Effective mass along ∇x from the ground state's density, in a hexagonal lattice with space group P6₃/mmc

In the infinite continuum, H = −∇² + (∇²√ρ)/√ρ has ground state √ρ, where

ρ = 1 − 0.2 C₁ − 0.8 C₂
C₁ = [sin x − sin y − sin(x − y)] sin z
C₂ = cos 2z

The coordinates are the phases of the reciprocal basis vectors, in which ∇² = ∂x² + ∂x∂y + ∂y² + 0.5∂z². For small k along ∇x the lowest band is φ|k|². Bound φ = m/m*, which is also a mean-field condensate's superfluid fraction at this density.

Bounds are rounded outwards (lower ones down, upper ones up). Percentages come from the printed numbers.

For periodic u, the state √ρ exp(iκ(x + u)) has energy κ²J, where J = ⟨ρ|∇(x + u)|²⟩ is a mean over the cell. The best u is exact to order κ², so φ = min J. Subdividing the cell proves 0.15 ≤ ρ ≤ 2.32, so φ ≥ 0.15. By Cauchy–Schwarz, any conserved current also gives a lower bound. A uniform one gives φ ≥ 1/⟨1/ρ⟩ ≥ 0.58. At fixed x, ρ averages to 1, so no u(x) improves on φ ≤ 1.

Any u has a residual r = ∇·ρ∇(x + u), and correcting it would lower J by exactly ⟨r (−∇·ρ∇)⁻¹ r⟩. Replacing ρ there by its extremes puts the minimum between J − R/0.15 and J − R/2.32, where R = ⟨r (−∇²)⁻¹ r⟩. These 14 waves are needed, with −∇²f = tf:

wave | t | mean square
f₁ = cos x sin z | 1.5 | 1/4
f₂ = cos y sin z + cos(x − y) sin z | 1.5 | 1/2
f₃ = sin x | 1 | 1/2
f₄ = sin y + sin(x − y) | 1 | 1
f₅ = sin(2x − y) + sin(x + y) | 3 | 1
f₆ = sin x cos 2z | 3 | 1/4
f₇ = sin y cos 2z + sin(x − y) cos 2z | 3 | 1/2
f₈ = sin 2x | 4 | 1/2
f₉ = sin 2y + sin(2x − 2y) | 4 | 1
f₁₀ = sin(2x − y) cos 2z + sin(x + y) cos 2z | 5 | 1/2
f₁₁ = cos x sin 3z | 5.5 | 1/4
f₁₂ = cos y sin 3z + cos(x − y) sin 3z | 5.5 | 1/2
f₁₃ = sin 2x cos 2z | 6 | 1/4
f₁₄ = sin 2y cos 2z + sin(2x − 2y) cos 2z | 6 | 1/2

∇x·∇C₁ = f₁ − 0.5 f₂ and ∇x·∇C₂ = 0. So u = 0 has r = −0.2 f₁ + 0.1 f₂ and R = 0.2²×(1/4)/1.5 + 0.1²×(1/2)/1.5 ≈ 0.01000, giving 0.933 ≤ φ ≤ 0.996. Next vary u in f₁ and f₂.

−∇·(C₁∇f₁) = (1/8) f₄ − (3/8) f₅ − (3/8) f₇ + (1/2) f₈ + (5/8) f₁₀ − (3/4) f₁₃
−∇·(C₂∇f₁) = −(1/4) f₁ + (5/4) f₁₁
−∇·(C₁∇f₂) = −(1/4) f₃ + (1/8) f₄ + (3/8) f₅ + (3/4) f₆ − (3/8) f₇ − (1/2) f₉ − (5/8) f₁₀ + (3/4) f₁₄
−∇·(C₂∇f₂) = −(1/4) f₂ + (5/4) f₁₂

With coefficients c₁ and c₂, J = 1 + 0.1 c₁ − 0.1 c₂ + 0.425 c₁² + 0.85 c₂². Near its minimum, u = −0.12 f₁ + 0.06 f₂ has J ≈ 0.99118 and
r = 0.004 f₁ − 0.002 f₂ − 0.003 f₃ − 0.0015 f₄ + 0.0135 f₅ + 0.009 f₆ + 0.0045 f₇ − 0.012 f₈ − 0.006 f₉ − 0.0225 f₁₀ − 0.12 f₁₁ + 0.06 f₁₂ + 0.018 f₁₃ + 0.009 f₁₄.
Then R ≈ 0.00116 (its largest parts being 56% from f₁₁, 28% from f₁₂ and 5.2% from f₅), so 0.9834 ≤ φ ≤ 0.9907. The best u has the symmetry of ∇x·∇ρ, and all such waves up to a cutoff give:

symmetrized waves in u | J ≤ | φ ≥ | φ ≤ | width/(1 − φ) | time
5 with t ≤ 1.5 | 0.9912 | 0.9838 | 0.9907 | 67% | 0.9 ms
12 with t ≤ 4 | 0.9911 | 0.9845 | 0.9907 | 60% | 4 ms
28 with t ≤ 7.5 | 0.9900 | 0.9886 | 0.9900 | 14% | 1 ms
62 with t ≤ 14 | 0.98976 | 0.98939 | 0.98974 | 3.4% | 5 ms
142 with t ≤ 25.5 | 0.989694 | 0.989594 | 0.989688 | 0.91% | 6 ms
315 with t ≤ 45.5 | 0.989677 | 0.989648 | 0.989675 | 0.26% | 15 ms
659 with t ≤ 77 | 0.9896708 | 0.9896669 | 0.9896705 | 0.035% | 45 ms

So 1.0104373 ≤ m*/m ≤ 1.0104410. Second order in ρ − 1 gives 1 − 0.01000, which is provably too high, by about 3.2% of 1 − φ. Along ∇z, φ lies in [0.5875, 0.5876], so that direction is heavier.

Changing the modulation gives:

ρ | second order | certified φ
1 − 0.1 C₁ − 0.4 C₂ | 0.9975 | [0.9975, 0.9976]
1 + 0.1 C₁ + 0.4 C₂ | 0.9975 | [0.9971, 0.9972]
1 − 0.8 C₂ | 1 | 1
1 − 0.2 C₁ | 0.9900 | [0.9897, 0.9898]